Ground state of 4 logarithmic charges on the interval (0, 1) beside 2 fixed charges

4 classical unit charges move on the interval (0, 1), with the pair energy −ln|x − x′|. Each also has the energy U(x) = −ln|x| − 2 ln|x − 1|, from a charge 1 fixed at 0 and a charge 2 fixed at 1. Find the lowest energy E₀, and how close small clusters come to it from below.

Bounds are rounded outwards (lower ones down, upper ones up). Gaps come from the printed bounds.

With the order fixed, every term is convex, so the energy lies above its tangent plane and a stationary point is that sector's minimum. Following Stieltjes, let y = Π(x − x_i). The force on x_i from the other mobile charges is y″/(2y′), and must equal U′ = −1/x − 2/(x − 1). So (x² − x)y″ + (6x − 2)y′ vanishes at all 4 zeros of y, and is a multiple of y. The leading power fixes the factor as 36.

The operator acts as x ↦ 6x − 2, x² ↦ 14x² − 6x, x³ ↦ 24x³ − 12x², x⁴ ↦ 36x⁴ − 20x³. Matching powers from the top, each coefficient is the one before times −5/3, −6/11, −1/5, −1/18, so y is proportional to the shifted Jacobi polynomial 99x⁴ − 165x³ + 90x² − 18x + 1, with zeros at 0.089, 0.279, 0.525, 0.773.

The energy needs only symmetric functions. The discriminant Π(x_i − x_j)² is 3⁻⁶·7³·11⁻⁵, while |y(0)| = 3⁻²·11⁻¹ and |y(1)| = 3⁻²·7·11⁻¹. So
E₀ = 9 ln 3 − 3.5 ln 7 + 5.5 ln 11,
which lies between 16.265249 and 16.265250.

Cluster bounds, for comparison. Averaging over all subsets of m charges, E is 12/(m(m − 1)) times the mean energy of a subset in the weaker field tU, with t = (m − 1)/3. The same equation gives a subset's minimum. The last column is the gap per pair, relative to the unit coupling.
m | t | polynomial | best positions | minimum | factor | lower bound | gap
2 | 1/3 | 54x² − 45x + 5 | 0.132, 0.701 | 2.25652 | 6 | 13.539 | 45%
3 | 2/3 | 324x³ − 405x² + 135x − 10 | 0.104, 0.398, 0.748 | 7.69158 | 2 | 15.383 | 15%